The anatomy of a DQG certificate for isocyanosilylene (HSiNC) with Si–H at 2.9 Å, (8e, 8o)

The model geometry is planar Cs, with these bond lengths in Å: Si–N 1.77; C–N 1.18; Si–H 1.44. Angles: Si–N–C 180°, H–Si–N 99°. From there Si–H is set to 2.9 Å, the pieces moving rigidly. H is the Coulomb Hamiltonian of 8 electrons in the 8 natural orbitals of a ¹A′ CASSCF/cc-pVDZ solution, with 10 inner orbitals (9 a′, 1 a″) kept full. This finite model is defined by its integrals in double precision, and its lower bounds say nothing about the continuum.

Orbitals (Cs labels; main atomic weights; outer means beyond the valence shells):
1 (a′): on C; C 2s 64%, C 2p 34%
2 (a″): π(C–N); N 2p 68%, C 2p 27%
3 (a′): in-plane π(C–N); N 2p 65%, C 2p 30%
4 (a′): σ(Si–H); H 1s 53%, Si 3p 43%
5 (a′): σ*(Si–H); Si 3p 50%, H 1s 46%
6 (a″): π*(C–N); C 2p 72%, N 2p 27%
7 (a′): in-plane π*(C–N); C 2p 62%, N 2p 34%
8 (a″): outer

The determinant Φ with occupations |22220000⟩ lies at −381.6323 hartree. E is H's lowest singlet eigenvalue, in millihartree (mEh) from there, and −E will be called the correlation energy. Which spin and symmetry blocks of the D, Q and G conditions carry the lower bound, and which squares hold its slack?

Energy bounds are rounded outwards (lower ones down, upper ones up). The gaps and percentages that follow come from the printed numbers, except the channels' shares in Φ and Ψ, which are rounded to add up to 100%.

⟨H⟩ is linear in the one- and two-electron density matrices (the moments), so its minimum under conditions that every state obeys is a lower bound, here certified in interval arithmetic. The minimizing moments are called the optimum. With annihilators a, occupations n = a†a and their total N, ⟨B†B⟩ ≥ 0 for any linear combination B of monomials aa (D), a†a† (Q) or a†a (G). For aaa (T1) or a†aa (T2), the three-electron terms cancel in ⟨B†B + BB†⟩ ≥ 0. T2′ is ⟨B†B + CC†⟩ ≥ 0, where C is of type a†aa and B adds single annihilators to it. The moments are spin-invariant, and obey the sum rules ⟨X(N − 8)⟩ = ⟨XS_z⟩ = 0 for X = 1 or a†a. So the 8 electrons form 10 singlet and 18 triplet pairs, as do the 8 holes. The singlet operators are P(p,q) = (a_p↑a_q↓ + a_q↑a_p↓)/√2, P(p,p) = a_p↑a_p↓ and C(p,q) = (a†_p↑a_q↑ + a†_p↓a_q↓)/√2, and the triplets are represented by R(p,q) = a_p↑a_q↑ and M(p,q) = a†_p↑a_q↓. Each condition thus splits into a singlet and a triplet channel, which are matrices with a row for each operator.

Full CI (900 ¹A′ functions) gives a state Ψ with the leading weights |22220000⟩ 0.762, |22202000⟩ 0.176, |21120110⟩ 0.014, |22020020⟩ 0.0098, |02220200⟩ 0.0077, |20220200⟩ 0.0070 and occupations 1.967, 1.958, 1.951, 1.621, 0.378, 0.061, 0.056, 0.006. Ψ proves E ≤ −151.423 and is numerically exact, so a lower bound's gap to that is its own slack. DQG gives E ≥ −162.25 in 0.3 s, a gap of 10.827 mEh, or 7.2% of the correlation energy.

The multipliers found write H − L = Σ w B†B, with L the bound and w ≥ 0 in mEh, up to the sum rules and the spin average. So in Φ the squares add up to −L = 162.25 mEh. These are the largest, with the leading terms of each normalized B (all such details are uncertified).
block | terms of B that annihilate Φ | its other terms | w | ⟨B†B⟩ in Φ | product
G singlet A′ | 0.52 C(2,6) − 0.50 C(3,7) − 0.44 C(2,8) + … | 0.23 C(1,1) − 0.15 C(2,2) − 0.15 C(7,3) − 0.14 C(3,3) + 0.13 C(6,2) + … | 1180 | 0.042 | 49.6
Q singlet A′ | 0.80 P†(4,5) + 0.53 P†(4,4) + … | 0.26 P†(5,5) + … | 253 | 0.067 | 17.0
G singlet A′ | 0.72 C(4,5) + 0.32 C(4,7) − 0.28 C(6,8) + … | 0.36 C(5,4) + 0.12 C(3,3) − 0.07 C(1,1) + … | 122 | 0.13 | 15.9
Q singlet A′ | 0.98 P†(1,1) + … | 0.11 P†(6,6) + 0.09 P†(7,7) + 0.06 P†(6,8) − 0.03 P†(5,7) + 0.02 P†(8,8) | 569 | 0.024 | 13.7
That is 59% of the sum.

In Ψ they add up to the gap, and the bound would be exact if every B annihilated Ψ. These are the largest there.
block | terms of B that annihilate Φ | its other terms | w | ⟨B†B⟩ in Ψ | product
G singlet A′ | 0.52 C(2,6) − 0.50 C(3,7) − 0.44 C(2,8) + … | 0.23 C(1,1) − 0.15 C(2,2) − 0.15 C(7,3) − 0.14 C(3,3) + 0.13 C(6,2) + … | 1180 | 0.0012 | 1.42
G singlet A′ | 0.46 C(5,5) − 0.44 C(2,8) − 0.25 C(6,6) + … | 0.45 C(4,4) − 0.24 C(1,1) − 0.12 C(3,3) − 0.09 C(2,2) + … | 761 | 0.0017 | 1.29
G singlet A′ | 0.47 C(2,6) − 0.32 C(6,8) + 0.30 C(5,7) + … | −0.36 C(1,1) + 0.36 C(3,3) − 0.10 C(5,4) − 0.07 C(7,3) + 0.07 C(4,4) + … | 75.6 | 0.011 | 0.832
Q singlet A′ | 0.98 P†(1,1) + … | 0.11 P†(6,6) + 0.09 P†(7,7) + 0.06 P†(6,8) − 0.03 P†(5,7) + 0.02 P†(8,8) | 569 | 0.0012 | 0.683
That is 39% of the sum.

Each channel's share of those two sums, over all its squares before rounding, and the bound without it:
channel | rows | in Φ | in Ψ | E ≥ without it | factor on the gap
D singlet | 36 | 10% | 6% | −166.15 | ×1.36
D triplet | 28 | < 1% | 2% | −163.13 | ×1.08
Q singlet | 36 | 25% | 13% | −173.0 | ×1.99
Q triplet | 28 | < 1% | 6% | −163.62 | ×1.13
G singlet | 64 | 48% | 55% | −670 | ×47.9
G triplet | 64 | 17% | 18% | −170.26 | ×1.74

Without the G singlet, the optimum violates G, for example on orbitals 1 [on C], 4 [σ(Si–H)] and 5 [σ*(Si–H)]. Take B₁ = n₁↑, B₂ = n₄↓ and B₃ = n₅↓.
rounded mean of | Ψ | optimum
B₁†B₁ = n₁↑ | 0.984 | 0.579
B₂†B₂ = n₄↓ | 0.811 | 0.514
B₃†B₃ = n₅↓ | 0.189 | 0.507
B₁†B₂ = n₁↑n₄↓ | 0.797 | 0.495
B₁†B₃ = n₁↑n₅↓ | 0.186 | 0.486
B₂†B₃ = n₄↓n₅↓ | 0.001 | 0.029
For B = B₁ − B₂ − B₃, the last column gives ⟨B†B⟩ = 0.579 + 0.514 + 0.507 − 2×0.495 − 2×0.486 + 2×0.029 = −0.304, against 0.020 in Ψ.

Without the Q singlet, the optimum violates Q, for example on orbitals 2 [π(C–N)], 4 [σ(Si–H)] and 5 [σ*(Si–H)]. Take B₁ = a†₂↑a†₂↓ and B₂ = a†₄↑a†₅↓.
rounded mean of | Ψ | optimum
B₁†B₁ = (1−n₂↑)(1−n₂↓) = 1 − n₂↑ − n₂↓ + n₂↑n₂↓ | 0.011 | 0.010
B₂†B₂ = (1−n₄↑)(1−n₅↓) = 1 − n₄↑ − n₅↓ + n₄↑n₅↓ | 0.001 | 0.005
B₁†B₂ = a₂↓a₂↑a†₄↑a†₅↓ = a†₄↑a†₅↓a₂↓a₂↑ | 0.000 | 0.033
In the last column the cross term's size exceeds the Cauchy–Schwarz limit √(0.010×0.005) = 0.007. For B = B₁ − B₂, ⟨B†B⟩ = 0.010 + 0.005 − 2×0.033 = −0.051, against 0.012 in Ψ.

Without the G triplet, the optimum violates G, for example on orbital 1 [on C]. For B = a†₁↑a₁↓, B†B = (1−n₁↑)n₁↓ = n₁↓ − n₁↑n₁↓ has the rounded mean 0.000 in Ψ, but −0.012 in that optimum.

Without the D singlet, the optimum violates D, for example on orbitals 4 [σ(Si–H)], 5 [σ*(Si–H)] and 8 [outer]. Take B₁ = a₄↓a₄↑, B₂ = a₅↓a₅↑ and B₃ = a₈↓a₈↑.
rounded mean of | Ψ | optimum
B₁†B₁ = n₄↑n₄↓ | 0.809 | 0.809
B₂†B₂ = n₅↑n₅↓ | 0.188 | 0.184
B₃†B₃ = n₈↑n₈↓ | 0.001 | 0.001
B₁†B₂ = a†₄↑a†₄↓a₅↓a₅↑ | −0.389 | −0.384
B₁†B₃ = a†₄↑a†₄↓a₈↓a₈↑ | 0.000 | −0.008
B₂†B₃ = a†₅↑a†₅↓a₈↓a₈↑ | 0.000 | −0.007
For B = B₁ + 2B₂ + 2B₃, the last column gives ⟨B†B⟩ = 0.809 + 4×0.184 + 4×0.001 − 4×0.384 − 4×0.008 − 8×0.007 = −0.075, against 0.009 in Ψ.

Without the Q triplet, the optimum violates Q, for example on orbitals 3 [in-plane π(C–N)] and 7 [in-plane π*(C–N)]. For B = a†₃↑a†₇↑, B†B = (1−n₃↑)(1−n₇↑) = 1 − n₃↑ − n₇↑ + n₃↑n₇↑ has the mean 0.001 in Ψ, but −0.002 in that optimum.

Dropping a single symmetry block of G gives these lower bounds, and factors on the gap.
symmetry | rows | singlet | triplet
A′ | 34 | −664 (×47.3) | −169.83 (×1.70)
A″ | 30 | −165.38 (×1.29) | −162.60 (×1.03)

Adding three-index channels to DQG, one at a time:
added | rows | E ≥ | gap closed | seconds
T1 doublet | 168 | −155.55 | 62% | 0.7
T1 quartet | 56 | −160.91 | 12% | 0.4
T2′ doublet | 520 | −151.864 | 96% | 4.3
T2′ quartet | 224 | −155.87 | 59% | 0.8
all four | 968 | −151.861 | 96% | 5.5